Bound states of a waveguide link with two leads

· · ↑ ·
· A B ·
← C D E

The lettered columns are 1, 1 and 2 wide, and the rows, from the top, 2 and 2 high. Each arrow continues its row or column to infinity. With hard walls, bound the eigenvalues λₙ of −∇² below the continuum.

Bounds are rounded outwards (lower ones down, upper ones up). Gaps and binding energies come from the printed numbers.

The leads are 1 and 2 wide, so the continuum's edge is π²/4 = 2.467401. Cutting off the leads and separating these pieces, with Neumann conditions on all sides that aren't entirely wall, can only lower any level that lies below the edge:

piece | size | hard on | levels/π²
AB | 2×2 | left, right | too high: (1/2)² + 0 = 1/4
CD | 2×2 | bottom | 0 + (1/4)² = 1/16; too high: (1/2)² + (1/4)² = 5/16
E | 2×2 | right, bottom, top | too high: (1/4)² + (1/2)² = 5/16

With one value below 1/4, at most one level lies there. Hard walls around CDE give 5/16, too high to show binding.

Cut each lead off. A hard wall at the cut raises the levels. A Robin wall with the coefficient κ = √(t − ε), where t is that lead's threshold, can only lower any level that lies below the energy ε. With ε at the edge, finite elements (Lehmann–Goerisch from below, Ritz from above) bracket the count:

lead kept, in widths | Robin levels ≥ | hard levels ≤ | count | time
0 | 1.780, 3.595 | 2.410, 3.800 | 1 | 0.3 s
1/2 | 1.966, 3.207 | 2.096, 3.675 | 1 | 0.3 s
3/2 | 2.016, 2.684 | 2.026, 3.158 | 1 | 0.4 s

Putting ε at the level gives the lower bound below, and trial tails that decay at the rate κ give the upper one. Binding is the edge minus the upper bound.

n | widest lead's κ | lower | upper | binding/edge | gap/binding
1 | 0.6681 | 2.02077 | 2.02081 | 18.1% | 0.0090%

So exactly one level lies below the edge. The maps give the trial probabilities in percent (uncertified).

n = 1, with 13% in the leads:
 7  7  ·
33 31  9